Temple and Schur bounds for Cu₄Ni as a 5-site fragment of the triangular lattice

Sites 1, 3, 4, 5 are Cu²⁺ (s = 1/2); site 2 is Ni²⁺ (s = 1). H = Σ J Sᵢ·Sⱼ over 6 bonds (model values, cm⁻¹):
J = 60 on 1–2, 2–4
J = 50 on 2–3
J = 10 on 1–3, 3–4
J = 8 on 3–5
Bound E(S), the lowest energy of total spin S, and find the ground state's spin.

Bounds are rounded outwards (lower ones down, upper ones up), and the squared elements w and the terms of Schur's sum are rounded up. Errors and differences come from the printed numbers.

With S(…) summing spins, H is H₀ = 10 S(1,4)·S₃ + 60 S(1,3,4)·S₂ plus V = −10 S₂·S₃ + 8 S₃·S₅. If S(1,4), S(1,3,4) and S(1,2,3,4) have spins a, b and c, H₀ has Kambe's levels ε = −5 a(a+1) − 25 b(b+1) + 30 c(c+1) − 63.75. Piece by piece,
  −10 S₂·S₃ ≥ −10×1×(1/2) = −5
  8 S₃·S₅ ≥ −8×(1/2)×(1/2 + 1) = −6
So V ≥ −5 − 6 = −11.

By Weyl, a sector's nth level is at least its nth ε − 11; ρ is this bound for n = 2. Its first Kambe state has ⟨H⟩ = η ≥ E, where each bond of V adds J × projection factors × the dot product of the groups it joins. V's squared elements w to other states follow from 6j symbols, and only nonzero ones are listed. Temple gives E ≥ η − Σw/(ρ − η) if η < ρ. The Schur complement gives E ≥ L if L < ρ and Σ w/(ε − 11 − L) ≤ η − L.

S = 0, 3 multiplets: (a, b, c) = (1, 3/2, 1/2) at ε = −145, (1, 1/2, 1/2) at −70, (0, 1/2, 1/2) at −60.
  η = −145 − 10×(1/3)×(−5/2) + 8×(5/9)×(−3/4) = −140, and ρ = −81.
  To (1, 1/2, 1/2) at −70: w = (−10 − 8)²×2/9 = 72
  Temple: E ≥ −140 − 72/59 ≥ −141.23.
  Schur: L = −141.2 works, as 72/60.2 ≤ 1.197 ≤ 1.2.

S = 1, 6 multiplets: (a, b, c) = (1, 3/2, 1/2) at ε = −145, (1, 1/2, 1/2) at −70, (0, 1/2, 1/2) at −60, (1, 3/2, 3/2) at −55, …
  η = −145 − 10×(1/3)×(−5/2) + 8×(5/9)×(1/4) = −1220/9, between −135.556 and −135.555, and ρ = −81.
  To (1, 1/2, 1/2) at −70: w = (−3×10 + 8)²×2/81 < 11.96
  To (1, 3/2, 3/2) at −55: w = 8²×5/81 < 3.951
  To (1, 1/2, 3/2) at 20: w = 8²×1/81 < 0.7902
  Temple: E ≥ −135.556 − 16.7012/54.555 ≥ −135.87.
  Schur: L = −135.84 works, as 11.96/54.84 + 3.951/69.84 + 0.7902/144.84 ≤ 0.219 + 0.057 + 0.006 = 0.282 ≤ 0.284.

Diagonalization certifies −141.07346 ≤ E(0) ≤ −141.07345. Errors from that upper end, relative to η − E ≈ −140 + 141.07345 = 1.07345, with Schur and Ritz keeping the lowest Kambe states exactly:
  Weyl: ≥ −156 (1391%)
  Temple: ≥ −141.23 (15%)
  1 state: ≥ −141.2 (12%), ≤ −140 (100%)
  2 states: ≥ −141.07346 (<0.01%), ≤ −141.07345 (<0.01%)

For other spins Weyl gives E(2) ≥ −66 from (1, 3/2, 3/2), E(3) ≥ 84 from (1, 3/2, 5/2). So S = 0 is lowest, by between −135.84 + 141.07345 = 5.23345 and −135.555 + 141.07346 = 5.51846 cm⁻¹.